Raising a lower bound a few pairs of Majorana operators at a time: the out-of-plane π electrons of nitrosyl fluoride with its N–F bond stretched to 2.50 Å

Nitrosyl fluoride (FNO, SMILES O=NF), with its N–F bond stretched from 1.49 to 2.50 Å. Bond lengths in Å: O–N 1.14. We keep 4 electrons in 3 localized RHF/cc-pVDZ orbitals, and freeze the other 20. Filled in the mean field: 1 = π(O–N), 2 = p(F). Empty: 3 = π*(O–N).

Let a_p and b_p remove an up and a down electron from orbital p, and E_pq = a_p†a_q + b_p†b_q. Then H = Σ h_pq E_pq + ½ Σ (pq|rs) (E_pq E_rs − δ_qr E_ps) is defined by these rounded integrals, with h_pq = h_qp and (pq|rs) = (qp|rs) = (rs|pq). Any others are set to zero. That can drop small repulsion integrals, apart from their mean field, which we add to h. With that and the rounding, this H is only a model of the active space. Energies are in millihartree.
h11 = −1825, h22 = −1679, h33 = −1405, h12 = −1, h13 = −37, h23 = −8
(11|11) = 633, (11|22) = 181, (11|33) = 585, (22|22) = 879, (22|33) = 194, (33|33) = 628
(13|13) = 181, (23|23) = 2
(11|12) = −3, (11|13) = 72, (11|23) = −13, (22|12) = −2, (22|13) = −18, (22|23) = 28, (33|13) = −34, (33|23) = −14
(12|13) = −6

Number the spin orbitals so that c_p = a_p and c_(p+3) = b_p. Take the Majorana operators x_j = c_j† + c_j and w_j = c_j† − c_j, the second without its usual factor of i, to keep everything real. They all anticommute, and x_j† = x_j, w_j† = −w_j, x_j² = 1 and w_j² = −1. The occupation of spin orbital j is (1 − x_j w_j)/2. Then H is the average of this sum and its image under the exchange of up and down, j ↔ j + 3:
−3505.5 + 833 x1w1 + 3.5 x1w2 + 36 x1w3 − 3.5 w1x2 − 36 w1x3 + 865.5 x2w2 + 11 x2w3 − 11 w2x3 + 403.5 x3w3 + 90.5 x1w1x2w2 − 3.5 x1w1x2w3 + 3.5 x1w1w2x3 + 202 x1w1x3w3 + 158.25 x1w1x4w4 − 1.5 x1w2x4w4 + 36 x1w3x4w4 + 1.5 w1x2x4w4 − 36 w1x3x4w4 + 90.5 x1w1x5w5 − 6.5 x1w1x5w6 + 6.5 x1w1w5x6 + 292.5 x1w1x6w6 − 9 x1x2w2w3 − 3 x1w3x4w5 + 3 w1x3x4w5 − x1w2x5w5 + 45.25 x1w3x4w6 + 3 x1w3w4x5 − 90.5 x1w3w4x6 − 9 x1w3x5w5 − 17 x1w3x6w6 + 9 w1x2w2x3 − 3 w1x3w4x5 + w1x2x5w5 + 45.25 w1x3w4x6 + 9 w1x3x5w5 + 17 w1x3x6w6 + 96 x2w2x3w3 + 219.75 x2w2x5w5 + 14 x2w3x5w5 − 14 w2x3x5w5 + 97 x2w2x6w6 + 0.5 x2w3x5w6 − x2w3w5x6 − 7 x2w3x6w6 + 0.5 w2x3w5x6 + 7 w2x3x6w6 + 157 x3w3x6w6

E₀ is the lowest energy of this finite-basis H for N↑ = 2 up and N↓ = 2 down electrons. ⟨H⟩ is linear in the moments, the expectation values of products of Majorana operators. As H is real, we can take the state to be real. Then products that are minus their own adjoint have moment zero, and so do those that change N↑ by an odd number. We also average the state over the exchange, so that images have the same moment. Minimizing ⟨H⟩ over all values of the moments that meet a chosen set of necessary conditions is a semidefinite program, and gives a lower bound (the moment or sum-of-squares hierarchy, or bootstrap).

The conditions that we impose are:
- Box bounds: every moment is within ±1.
- The square O†O has ⟨O†O⟩ ≥ 0 for every real combination O of the operators in a chosen basis, so that their moment matrix ⟨A†B⟩ is positive semidefinite. The basis can hold 1 and any product of two Majorana operators. The matrix has two blocks: mixed, for those that change N↑ by one, and same-spin, for the others. A moment enters the program when it first appears in H or in a condition, so a larger basis can bring new unknowns. So we test a candidate on the known part of its matrix, leaving out the operators whose products with it are new moments.
- Sum rules: ⟨(2N↑ − 4)P⟩ = ⟨(2N↓ − 4)P⟩ = 0 for every operator P that the basis can hold, where 2N↑ = 3 − x1w1 − x2w2 − x3w3 and 2N↓ = 3 − x4w4 − x5w5 − x6w6.

This H is small enough to diagonalize, so we do that first. To make a trial state, we take the main kets of the exact lowest state, and optimize and round their amplitudes. This trial state, which we don't normalize, gives an upper bound. Its kets give the occupations of the spin orbitals, whose creators stand in that order.
ψ = 50|110110⟩ − 10|011011⟩ + 2|011110⟩ + 2|110011⟩
Its energy is U ≈ −4808.903, and its correlation energy, counted from its first ket, is 37. By the gap we mean U minus the lower bound, and by a gain or loss a rise or fall of the lower bound. We also use E₀ to judge our progress and decide when to stop.

We start with these operators in the basis:
Block same-spin: 1
The bound is then −5837.

At each step we look for single operators or small groups that would rule out the current minimizer, and shortlist them, mainly by cheap estimates that use ψ. We try each candidate by solving again, and keep the one that raises the bound most per operator. Those that we show or work through are picked afterwards: the winner, and a sample that favours large gains and violations. Choices are made before rounding, and ties or very near ties are broken arbitrarily. Gains, losses and computed bounds follow from the rounded gaps, so a very small gain or loss shows as zero. Moments, matrix entries, weights and other diagnostics are each rounded from unrounded values, so they can disagree in the last digits, or show as zero when small. Numbers are computed in floating point unless they are called proved. Proved bounds are rounded outwards, and the windows between them come from the printed numbers, as do percentages. By the minimizer we mean the optimal moments, taken near their analytic centre if they aren't unique.

The dual solution is a certificate: it writes ⟨H⟩ as the bound plus nonnegative terms, such as weighted squares. A term's slack is its value in ψ, so the slacks add up to the gap and show where the bound, or ψ, falls short. In a tight certificate, an operator's square can therefore have a large weight only if the operator nearly annihilates ψ. A certificate's split into squares isn't unique, so squares that we quote in different places can come from different splits. In tables, O combines the new operators, and perhaps some already in the basis, so that its square has a negative average at the minimizer.

Step 1. The gap is 1028. We try 22 candidates, and show 8.
Terms with most slack, taking at most one from each block: 109(1 + ⟨x3w3x6w6⟩) has 217; 89(1 + ⟨x2w2x5w5⟩) has 179.
The off-diagonal moments that lower the minimizer's energy most, relative to ψ, are ⟨x1w3w4x6⟩ = 1 (0.38 in ψ; coefficient −90.5 in ⟨H⟩, counting every term with this moment), ⟨x1w3⟩ = −1 (0.06 in ψ; coefficient 36 in ⟨H⟩), ⟨w1x3⟩ = 1 (−0.06 in ψ; coefficient −36 in ⟨H⟩) and ⟨x1w3x4w4⟩ = −1 (−0.09 in ψ; coefficient 36 in ⟨H⟩).
add | O | ⟨O†O⟩ | in ψ | gain
w1x3, x2w3, x6w6 | w1x3 − x2w3 + x6w6 − 1 | −8.0 | 2.1 | 154
x2w2, x5w5 | x2w2 + x5w5 + 1 | −3.0 | 1.0 | 475
x3w3, w4x6, x5w6 | x3w3 + w4x6 − x5w6 − 1 | −8.0 | 2.1 | 154
x3w3, x6w6 | x3w3 + x6w6 − 1 | −3.0 | 1.3 | 217
x4w5, w4x6, x5w6 | x4w5 − w4x6 + x5w6 + 1 | −8.0 | 4.2 | 18
x3x6, x3w6, w3w6 | x3x6 − x3w6 + w3w6 | −3.0 | 1.3 | 217
x3x6, w3x6, w3w6 | x3x6 − w3x6 + w3w6 | −3.0 | 1.3 | 217
x3w6, w3x6, w3w6 | x3w6 + w3x6 − w3w6 | −3.0 | 1.3 | 217
We keep x2w2 and x5w5. To see why x2w2 and the constant go together, note that x2w2|110110⟩ = −|110110⟩. So this ket of ψ is annihilated by x2w2 + 1. Its square averages to 0 in ψ, against 1.0 for x2w2 alone. The new certificate has x2w2 in the square of x2w2 + x5w5 + 1.45, with weight 129.

Step 2. The gap is 553. We try 30 candidates, and show 9.
Off the diagonal, the energy is lowered most by ⟨x1w3w4x6⟩ = 1 (0.38 in ψ; coefficient −90.5 in ⟨H⟩), ⟨x1w3⟩ = −1 (0.06 in ψ; coefficient 36 in ⟨H⟩) and ⟨w1x3⟩ = 1 (−0.06 in ψ; coefficient −36 in ⟨H⟩).
The minimizer has ⟨x1w2⟩ = −1 (0.00 in ψ; coefficient 3.5 in ⟨H⟩) and ⟨x2w2⟩ = −0.72. For O = x4w5 + 0.7 x5w5 + 1.2,
⟨O†O⟩ = 2.93 + 2.4⟨x1w2⟩ + 1.68⟨x2w2⟩ = 2.93 − 2.40 − 1.21 = −0.68, against 1.3 in ψ.
Adding x4w5 would constrain ⟨x1w2⟩ and ⟨x1w2x5w5⟩, whose box-bound terms have slack 2 + 1 = 3. It gains 3.
Other candidates:
add | O | ⟨O†O⟩ | in ψ | gain
x1w1, x1w3, w4x6 | w4x6 − 0.8 x1w1 − 0.8 x1w3 − 1 | −5.1 | 1.3 | 169
x1w3, x4w4, w4x6 | x1w3 + 0.8 x4w4 − 0.8 w4x6 + 1 | −5.1 | 1.3 | 169
w2x3 | w2x3 − 0.9 x5w5 − 0.9 | −2.2 | 1.0 | 54
x4w6 | x4w6 − 0.7 x2w2 − 0.7 x5w5 | −0.77 | 3.1 | 25
w4x5 | w4x5 − 0.7 x5w5 − 1.2 | −0.69 | 1.3 | 3
x5w6 | x5w6 + 0.9 x2w2 + 0.9 | −2.2 | 1.0 | 54
w5x6 | w5x6 − 0.9 x2w2 − 0.9 | −2.2 | 1.0 | 54
x3w6, w3x6, w3w6 | x3w6 + w3x6 − 0.9 w3w6 | −1.8 | 1.5 | 22
We keep x1w1, x1w3 and w4x6. Note that x1w1|110110⟩ = −|110110⟩. So this ket of ψ is annihilated by x1w1 + 1. Its square averages to 0.16 in ψ, against 1.0 for x1w1 alone. The new certificate has x1w1 in the square of x1w1 + 0.14 x1w3 − 0.12 w4x6 + 0.9 + …, with weight 213.

Step 3. The gap is 384. We try 30 candidates.
Terms with most slack: the square of x1w1 + 0.66 x1w3 − 0.64 w4x6 + 0.56 + … with weight 84 has 68; 50(1 + ⟨x1w3x4w4⟩) has 46; 23(1 + ⟨x3w3x6w6⟩) has 45.
Off the diagonal, the energy is lowered most by ⟨x1w3w4x6⟩ = 1.00 (0.38 in ψ; coefficient −90.5 in ⟨H⟩), ⟨x1w3x4w4⟩ = −1 (−0.09 in ψ; coefficient 36 in ⟨H⟩) and ⟨x1w3x4w6⟩ = −1 (−0.38 in ψ; coefficient 45.25 in ⟨H⟩).
As a check, we then solve for each operator not yet in block same-spin, with these gains: x1x2 → 42; x1w2 → 12; x1x3 → 26; w1x2 → 9; w1w2 → 9; w1x3 → 8; w1w3 → 76; x2x3 → 39; x2w3 → 55; w2x3 → 60; w2w3 → 47; x3w3 → 0; x4w4 → 71; x4x5 → 9; x4w5 → 10; x4x6 → 80; x4w6 → 56; w4x5 → 7; w4w5 → 42; w4w6 → 27; x5x6 → 47; x5w6 → 61; w5x6 → 56; w5w6 → 39; x6w6 → 71.
The best of these is also the best of our candidates. We keep x4x6. Note that x4x6|110110⟩ = −w4x6|110110⟩. So this ket of ψ is annihilated by x4x6 + w4x6. Its square averages to 0.16 in ψ, against 1.0 for x4x6 alone. The new certificate has x4x6 in the square of w4x6 + 0.98 x4x6 − 0.21 x1w3 − 0.19 + …, with weight 212.

Step 4. The gap is 304. We try 29 candidates, and show 10.
(a) The minimizer has ⟨x3w3x6w6⟩ = −1 (0.99 in ψ) and ⟨x3w3⟩ = 0.73. For O = x3w6 + w3x6 − 0.9 x3x6,
⟨O†O⟩ = 2.81 + 2⟨x3w3x6w6⟩ − 3.6⟨x3w3⟩ = 2.81 − 2.00 − 2.63 = −1.82, against 1.5 in ψ.
Adding x3x6, x3w6 and w3x6 would constrain ⟨x3w3x6w6⟩, whose box-bound term has slack 45. They gain 22.
(b) The minimizer has ⟨x1w3x4w4⟩ = −1 (−0.09 in ψ; coefficient 36 in ⟨H⟩), ⟨x1w3x4w6⟩ = −1 (−0.38 in ψ; coefficient 45.25 in ⟨H⟩), ⟨x1w1⟩ = −0.98 and ⟨x1w3⟩ = −0.06. For O = x1w1 + x4w6 + 0.6 x1w3 + 0.6,
⟨O†O⟩ = 2.72 + 2⟨x1w3x4w4⟩ + 1.2⟨x1w1⟩ + 1.2⟨x1w3x4w6⟩ + 1.92⟨x1w3⟩ = 2.72 − 2.00 − 1.18 − 1.20 − 0.12 = −1.78, against 1.1 in ψ.
Adding x4w6 would constrain ⟨x1w3x4w4⟩ and ⟨x1w3x4w6⟩, whose box-bound terms have slack 30 + 28 = 58. It gains 74.
Gains from other candidates: w1x3, x2w3 and x4w4 → 167; w2w3 → 43; x4w4 → 74; x4w4, x5w6 and w5x6 → 154; x4w5 → 12; x5w6 → 64; w5x6 → 64; x6w6 → 74.
We keep x4w6. Note that x4w6|110110⟩ = x4x6|110110⟩. So this ket of ψ is annihilated by x4w6 − x4x6. Its square averages to 0.16 in ψ, against 1.0 for x4w6 alone. The new certificate has x4w6 in the square of x4x6 + 0.72 w4x6 − 0.47 x1w1 − 0.45 x4w6 − 0.4 x1w3 + …, with weight 125, and its cross terms with x4w6 supply all of the coefficient 45.25 of ⟨x1w3x4w6⟩ in ⟨H⟩.

Step 5. The gap is 229.9. We try 28 candidates, and show 10.
Terms with most slack: 23(1 + ⟨x3w3x6w6⟩) has 45; the square of x5w5 + x2w2 − 0.19 x1w1 + 1.27 + … with weight 126 has 41.
Off the diagonal, the energy is lowered most by ⟨w1x3w4x6⟩ = −1 (−0.38 in ψ; coefficient 45.25 in ⟨H⟩), ⟨x2w3x5w5⟩ = −1 (0.00 in ψ; coefficient 14 in ⟨H⟩), ⟨w2x3x5w5⟩ = 1 (0.00 in ψ; coefficient −14 in ⟨H⟩) and ⟨x2w3⟩ = −1 (0.00 in ψ; coefficient 11 in ⟨H⟩).
The minimizer has ⟨w2x3⟩ = 1 (0.00 in ψ; coefficient −11 in ⟨H⟩) and ⟨x2w2⟩ = −0.72. For O = x2w2 + 0.8 x2x3 + 0.6,
⟨O†O⟩ = 2 − 1.6⟨w2x3⟩ + 1.2⟨x2w2⟩ = 2.00 − 1.60 − 0.86 = −0.46, against 0.80 in ψ.
Adding x2x3 would bring in the new moment ⟨x1x3x5x6⟩, and constrain ⟨w2x3⟩, whose box-bound term has slack 6. It gains 38.6.
Other candidates:
add | O | ⟨O†O⟩ | in ψ | gain
x2w3 | x2w3 + 0.9 x5w5 + 0.9 | −2.2 | 1.0 | 53.3
w2x3 | w2x3 − 0.9 x5w5 − 0.9 | −2.2 | 1.0 | 58.9
x4x5 | x4x5 + 0.7 x4w6 − 0.7 x5w5 | −0.79 | 2.0 | 35.7
x4w5 | x4w5 − 0.6 x1w3 + 0.6 x4x6 + 0.6 | −1.5 | 2.0 | 25.7
x5w6 | x5w6 + 0.9 x2w2 + 0.9 | −2.2 | 1.0 | 62.4
w5x6 | w5x6 − 0.9 x2w2 − 0.9 | −2.2 | 1.0 | 62.6
x3x6, x3w6, w3x6 | x3w6 + w3x6 − 0.9 x3x6 | −1.6 | 1.5 | 19.1
x3x6, w3x6, w3w6 | x3x6 + w3w6 − 0.9 w3x6 | −1.6 | 1.5 | 19.1
x3w6, w3x6, w3w6 | x3w6 + w3x6 − 0.9 w3w6 | −1.6 | 1.5 | 19.1
We keep w5x6.

Step 6. The gap is 167.3. We try 27 candidates, and show 10.
Terms with most slack: 23(1 + ⟨x3w3x6w6⟩) has 45; the square of x5w5 + 0.94 x2w2 − 0.19 x1w1 + 1.19 + … with weight 131 has 45; 45(1 + ⟨w1x3w4x6⟩) has 28.
Off the diagonal, the energy is lowered most by ⟨w1x3w4x6⟩ = −1 (−0.38 in ψ; coefficient 45.25 in ⟨H⟩), ⟨x2w3x5w5⟩ = −1 (0.00 in ψ; coefficient 14 in ⟨H⟩), ⟨x1w3x4w6⟩ = −0.56 (−0.38 in ψ; coefficient 45.25 in ⟨H⟩) and ⟨x2w3⟩ = −0.70 (0.00 in ψ; coefficient 11 in ⟨H⟩).
The minimizer has ⟨w2x3x5w5⟩ = −0.95 (0.00 in ψ; coefficient −14 in ⟨H⟩) and ⟨x2w3⟩ = −0.70 (0.00 in ψ; coefficient 11 in ⟨H⟩). For O = x2w2 + 0.8 w5x6 − 0.6 w2w3,
⟨O†O⟩ = 2 + 1.6⟨w2x3x5w5⟩ + 1.2⟨x2w3⟩ = 2.00 − 1.52 − 0.84 = −0.36, against 2.0 in ψ.
Adding w2w3 would bring in the new moment ⟨x1x3w5w6⟩. It gains 6.5.
Other candidates:
add | O | ⟨O†O⟩ | in ψ | gain
x1x2 | x1w1 + 0.9 x1w3 + 0.8 w5x6 + 0.7 x1x2 + 0.6 x4w6 − 0.6 x5w5 | −0.25 | 2.1 | 1.4
w1x3 | w4x6 + 0.7 w1x3 + 0.7 x4x6 | −0.76 | 0.16 | 32.6
w1w3 | x1w3 + 0.9 w1w3 + 0.5 x4w6 | −0.23 | 0.023 | 7.2
x2w3 | x2w3 + 0.8 x5w5 − 0.8 w5x6 + 0.8 | −3.2 | 1.6 | 17.6
x4w5 | x4w5 − 0.7 x1w1 − 0.7 x1w3 | −0.82 | 2.0 | 5.3
w4w5 | x4x6 − 0.9 x4w6 − 0.7 w4w5 − 0.5 x1w3 | −0.094 | 0.55 | 5.4
w4w6 | x4w6 + 0.9 w4w6 + 0.5 x1w3 | −0.23 | 0.023 | 13.5
x5w6 | x2w2 + x5w6 + w5x6 | −2.8 | 1.2 | 16.7
x3x6, x3w6, w3x6 | x3w6 + w3x6 − 0.8 x3x6 | −1.4 | 1.7 | 17.0
We keep w1x3.

Step 7. The gap is 134.7. We try 26 candidates, and show 8.
(a) The minimizer has ⟨x1w1w2x3⟩ = −0.678 (0.00 in ψ; coefficient 3.5 in ⟨H⟩), ⟨x3w3⟩ = 0.627 and ⟨x1w3x4w6⟩ = −0.588. For O = x4x6 − 0.9 x4w6 − 0.7 w4w5 − 0.5 x1w3,
⟨O†O⟩ = 2.55 − 1.8⟨x3w3⟩ + 1.4⟨x1w1w2x3⟩ + 0.9⟨x1w3x4w6⟩ = 2.550 − 1.129 − 0.949 − 0.529 = −0.057, against 0.55 in ψ.
Adding w4w5 gains 4.6.
(b) The minimizer has ⟨x1w1x4w4⟩ = −0.09 (0.99 in ψ) and ⟨x1w1⟩ = −0.93. For O = x1w1 + x4w4 + 1.4,
⟨O†O⟩ = 3.96 + 2⟨x1w1x4w4⟩ + 5.6⟨x1w1⟩ = 3.96 − 0.18 − 5.21 = −1.43, against 0.79 in ψ.
Adding x4w4 gains 21.6.
Gains from other candidates: x2w3 → 16.7; w2w3 → 6.0; x5w6 → 16.0; x6w6 → 21.6; x3x6, x3w6 and w3x6 → 16.1; x3w6, w3x6 and w3w6 → 16.1.
We keep x4w4. Note that x4w4|110110⟩ = −|110110⟩. So this ket of ψ is annihilated by x4w4 + 1. Its square averages to 0.16 in ψ, against 1.0 for x4w4 alone. The new certificate has x4w4 in the square of x4x6 + 0.8 w4x6 − 0.44 x1w3 − 0.38 x4w4 − 0.71 + …, with weight 84, and its cross terms with x4w4 supply 28 of the coefficient 36 of ⟨x1w3x4w4⟩ in ⟨H⟩.

Step 8. The gap is 113.1. We try 23 candidates, and show 9.
Terms with most slack: the square of x5w5 + 0.96 x2w2 + 0.08 x4x6 + 1.31 + … with weight 140 has 61; 20(1 + ⟨x2w3x5w5⟩) has 20.
Off the diagonal, the energy is lowered most by ⟨x1w3x4w6⟩ = −0.75 (−0.38 in ψ; coefficient 45.25 in ⟨H⟩), ⟨x2w3x5w5⟩ = −1 (0.00 in ψ; coefficient 14 in ⟨H⟩) and ⟨x2w3⟩ = −0.74 (0.00 in ψ; coefficient 11 in ⟨H⟩).
add | O | ⟨O†O⟩ | in ψ | gain
x1w2 | x1w2 + w4x6 − 0.6 x4w4 + 0.6 x4x6 | −1.6 | 1.6 | 7.4
x2x3 | x2w2 + 0.8 w5x6 + 0.6 x2x3 | −0.41 | 2.0 | 8.3
x2w3 | x2w3 − 0.8 w5x6 + 0.7 x5w5 + 0.8 | −3.1 | 1.7 | 20.8
x3w3, x4w5, w4x5 | x4w5 − w4x5 − 0.9 x1w3 + 0.9 x3w3 | −4.7 | 1.8 | 13.8
x4x5 | x4w6 + 0.6 x1w3 + 0.6 x4x5 − 0.5 x4x6 | −0.39 | 0.59 | 8.3
w4w6 | x4w6 + 0.8 w4w6 + 0.6 x1w3 | −0.40 | 0.071 | 13.2
x5w6 | x2w2 + x5w6 + w5x6 | −2.8 | 1.2 | 20.0
w5w6 | w5x6 + 0.8 x2w2 − 0.8 w5w6 + 0.6 x5w5 | −0.69 | 2.1 | 9.2
x1w5, w3x4, w3w4 | w3x4 − 0.7 x1w5 + 0.7 w3w4 | −0.73 | 0.69 | 2.0
We keep x2w3.

If a square averages to −v at the minimizer, forcing it up to zero should raise the bound by about kv²/2, where k is its stiffness. A new operator often gains more than that, since it allows other squares too. One extra solve gives the stiffness of every square: 1/k = gᵀ(∇²Φ)⁻¹g, where g is the gradient of that average with respect to the independent moments, and Φ = −μ Σ log det is the interior-point solver's barrier, summed over the blocks and scalar inequalities, at the central path's point with μ = gap/200. These estimates can be a poor guide, so we leave them out at steps where box bounds account for much of the gap.

Step 9. The gap is 92.3. We try 22 candidates, and show 12.
(a) The minimizer has ⟨x1w3w4x5⟩ = −1 (0.00 in ψ; coefficient 3 in ⟨H⟩), ⟨x1w1x2w3⟩ = −0.67 (0.00 in ψ; coefficient −3.5 in ⟨H⟩) and ⟨x1w3x4w6⟩ = −0.69. For O = w1x2 + x4w6 + 0.9 x1w3,
⟨O†O⟩ = 2.81 + 2⟨x1w3w4x5⟩ + 1.8⟨x1w1x2w3⟩ + 1.8⟨x1w3x4w6⟩ = 2.81 − 2.00 − 1.21 − 1.24 = −1.64, against 2.1 in ψ.
Adding w1x2 would bring in the new moment ⟨w1x2w5x6⟩, and give the enlarged matrix the lowest eigenvalue −1.1, whose eigenvector's square has stiffness 10, which suggests a gain of 6.1. It gains 9.2.
(b) The minimizer has ⟨x1w1⟩ = −0.93. For O = x1w3 + 0.8 w1w3 + 0.6 x4w6,
⟨O†O⟩ = 2 + 1.6⟨x1w1⟩ + 1.2⟨x1w3x4w6⟩ = 2.00 − 1.49 − 0.83 = −0.32, against 0.071 in ψ.
Adding w1w3 would bring in the new moment ⟨w1w3x4x6⟩, and give eigenvalue −0.22 and stiffness 90, so we expect 2.2. It gains 11.0.
Gains from other candidates: x1x2 → 4.7; x1w2 → 7.6; x1w2, w1x2 and x6w6 → 17.1; x2x3 → 9.3; w2w3 → 9.3; w4x5 → 9.6; x5x6 → 10.5; x5w6 → 1.1; w5w6 → 10.5; x1w4, w1w4 and w2x6 → 1.9.
We keep w1w3.

Step 10. The gap is 81.3. We try 22 candidates, and show 7.
Off the diagonal, the energy is lowered most by ⟨x2w3x5w5⟩ = −0.98 (0.00 in ψ; coefficient 14 in ⟨H⟩), ⟨w2x3x5w5⟩ = 0.98 (0.00 in ψ; coefficient −14 in ⟨H⟩) and ⟨x2w3x6w6⟩ = 0.87 (0.00 in ψ; coefficient −7 in ⟨H⟩).
add | lowest eigenvector of the enlarged matrix | eigenvalue −v | eigenvector's square in ψ | k | kv²/2 | gain
w1x2 | 0.6 w1x2 + 0.4 x4w4 − 0.4 w4x6 + 0.3 x4w6 + … | −1.1 | 0.62 | 6.9 | 4.2 | 8.1
x2x3 | 0.5 x2w2 + 0.5 x2w3 − 0.5 x2x3 − 0.4 w5x6 + … | −0.37 | 0.83 | 30 | 2.1 | 11.3
w2w3 | 0.5 x2w3 + 0.5 w2w3 + 0.5 x2w2 − 0.4 w5x6 + … | −0.41 | 0.78 | 28 | 2.4 | 11.5
x4w5 | 0.6 x4w5 − 0.4 x1w1 − 0.4 x1w3 + 0.3 w1x3 + … | −1.1 | 0.62 | 6.9 | 4.2 | 8.1
w4x5 | 0.6 w4x5 + 0.4 x1w1 + 0.4 x1w3 + 0.3 x4w6 + … | −1.1 | 0.55 | 7.3 | 4.4 | 8.1
x5w6 | 0.7 x5w6 + 0.7 x2w3 + 0.2 x1w1 − 0.2 + … | −0.73 | 1.4 | 2.1 | 0.6 | 0.8
x1w4, x3w6, w3x5 | 0.7 w3x5 − 0.6 x1w4 − 0.5 x3w6 | −0.53 | 0.78 | 27 | 3.8 | 2.5
We keep w2w3. The new certificate has w2w3 in the square of x5w5 + x2w2 + 0.09 w2w3 + 1.55 + …, with weight 94.

Step 11. The gap is 69.8. We try 22 candidates, and show 7.
Terms with most slack: the square of x2w2 + x5w5 − 0.07 w5x6 + 1.42 + … with weight 137 has 48.
add | eigenvector | −v | in ψ | k | kv²/2 | gain
x4w5, w4x5 | 0.5 x4w5 − 0.5 w4x5 − 0.4 x1w1 − 0.4 x1w3 + … | −1.8 | 0.30 | 5.2 | 8.4 | 14.5
x1w2, w1x2 | 0.5 x1w2 − 0.5 w1x2 − 0.4 x4w4 + 0.4 w4x6 + … | −1.8 | 0.30 | 5.2 | 8.4 | 14.5
x1w2, w1x2, x6w6 | 0.5 x1w2 − 0.5 w1x2 − 0.3 x4w4 + 0.3 w4x6 + … | −2.1 | 0.38 | 4.6 | 10 | 14.5
x3w3, x4w5, w4x5 | 0.5 x4w5 − 0.5 w4x5 − 0.3 x1w1 − 0.3 x1w3 + … | −2.1 | 0.38 | 4.6 | 10 | 14.5
x4w5 | 0.6 x4w5 − 0.5 x1w1 − 0.4 x1w3 + 0.3 w1x3 + … | −0.90 | 0.56 | 5.5 | 2.2 | 7.0
x5w6 | 0.6 x2w3 + 0.6 x5w6 + 0.5 w5x6 + 0.2 w2w3 + … | −0.83 | 0.18 | 2.5 | 0.9 | 0.8
x1x4, w1x4, x2w6 | 0.7 w1x4 − 0.5 x2w6 + 0.5 x1x4 | −0.35 | 0.38 | 53 | 3.2 | 1.7
We keep x4w5 and w4x5.

Step 12. The gap is 55.3. We try 37 candidates, and show 6.
Off the diagonal, the energy is lowered most by ⟨x1w3⟩ = 0.01 (0.06 in ψ; coefficient 36 in ⟨H⟩), ⟨w1x3⟩ = −0.01 (−0.06 in ψ; coefficient −36 in ⟨H⟩) and ⟨w2x3x5w5⟩ = 0.12 (0.00 in ψ; coefficient −14 in ⟨H⟩).
Gains from some candidates: w2x3 → 1.0; w2x3 and x5w6 → 1.3; x5w6 → 0.9; x2x5, x2w5 and w3w6 → 0.2; x2w6, x3x5 and w3x5 → 0.1; w2x6, x3w5 and w3w5 → 0.1.
A larger group can help where its members can't. So when progress is slow, we may also add many of a block's operators at once, and repeatedly drop those that the certificate needs least. Of the groups along the way that are small enough for one step (never over 14) and keep over 15% of the gain that the pruning starts with, we take the one that gains most per operator. Blocks that lack fewer than four operators are left out. A dash means that the operators added gain too little to be worth pruning, or that pruning left no such group.
block | missing operators | gain from all | group left by pruning | its gain | per operator
same-spin | 15 | 1.7 | – | – | –
mixed | 36 | 55.2 | x2x5, x2w5, w2x5, w2w5 | 46.4 | 11.6
We keep x2x5, x2w5, w2x5 and w2w5.

Step 13. The gap is 8.90. We try 29 candidates.
Off the diagonal, the energy is lowered most by ⟨x1w3w4x6⟩ = 0.45 (0.38 in ψ; coefficient −90.5 in ⟨H⟩), ⟨x1w3x4w6⟩ = −0.45 (−0.38 in ψ; coefficient 45.25 in ⟨H⟩) and ⟨w1x3w4x6⟩ = −0.44 (−0.38 in ψ; coefficient 45.25 in ⟨H⟩).
As a check, we then solve for each operator not yet in block same-spin, with these gains: x1x2 → 0.00; x1w2 → 0.00; x1x3 → 0.06; w1x2 → 0.00; w1w2 → 0.00; x2x3 → 0.00; w2x3 → 1.38; x3w3 → 0.00; x4x5 → 0.00; w4w5 → 0.00; w4w6 → 0.05; x5x6 → 1.18; x5w6 → 1.35; w5w6 → 0.91; x6w6 → 0.00.
The best of these is also the best of our candidates. We keep w2x3. The new certificate has w2x3 in the square of x5w5 + 0.28 w2w3 − 0.12 w2x3 + 1.17 + …, with weight 82.

Step 14, showing only what we keep:
step | gap | add | O | ⟨O†O⟩ | in ψ | gain
14 | 7.52 | x5w6 | x2w3 + 0.7 w2w3 + 0.7 x5w6 | −0.82 | 0.58 | 0.52

Step 15. The gap is 7.00. We try 27 candidates, and show 7.
Terms with most slack: the square of x1w3 + 0.95 w1w3 − 0.87 w4x6 + 1.23 + … with weight 41 has 5.8.
Gains from some candidates: x2x3 → 0.28; x4x5 → 0.00; x5x6 → 0.28; x2x6 and w2x6 → 0.19; w2x6 and w2w6 → 0.12; x3x5 and x3w5 → 0.19; x3w6 → 0.01.
We again try pruning whole blocks.
block | missing operators | gain from all | group left by pruning | its gain | per operator
same-spin | 13 | 0.29 | – | – | –
mixed | 32 | 6.91 | x1x4, x1w4, x1x6, w1w4, w1x6, w3x6 | 6.64 | 1.11
We keep x1x4, x1w4, x1x6, w1w4, w1x6 and w3x6.

Step 16, showing only what we keep:
step | gap | add | O | ⟨O†O⟩ | in ψ | gain
16 | 0.358 | x5x6 | x2w3 + w2w3 − x5x6 − w5x6 | −0.14 | 0 | 0.239

With 28 operators added, the bound is −4809.022 and the gap is 0.119. We stop here, because little is left to gain in this way.

Gains from completing one block: same-spin → 0.027; mixed → 0.028.
Putting every allowed operator into the basis would leave a gap of 0.091.

The sum-of-squares certificate for the conditions that we chose, rounded to rational numbers and verified in exact arithmetic, proves E₀ ≥ −4809.023. These are some of its main squares:
weight | operator | slack
120 | x1w4 + 0.57 w1w4 + 0.38 w3x6 + 0.35 x1x4 + … | 0.031
82 | x1w3 + 0.85 w1w3 + 0.34 x2w2 + 0.31 + … | 0.026
67 | w2w5 + x2w5 + 0.99 w2x5 + 0.99 x2x5 + … | 0.001
32 | x2w3 + w2w3 + 0.33 x5w5 + 0.34 + … | 0.008
28 | w5x6 + x5x6 − 0.37 x2w2 − 0.59 + … | 0.007
27 | x4x6 + 0.96 w1x3 + 0.82 w4x6 − 0.59 x1w1 + … | 0.042

With the trial state, we have proved −4809.023 ≤ E₀ ≤ −4808.903, a window of 0.120, or 0.32% of ψ's correlation energy. Our earlier diagonalization gave E₀ ≈ −4808.995, so the lower bound is off by 0.028 and the upper by 0.092.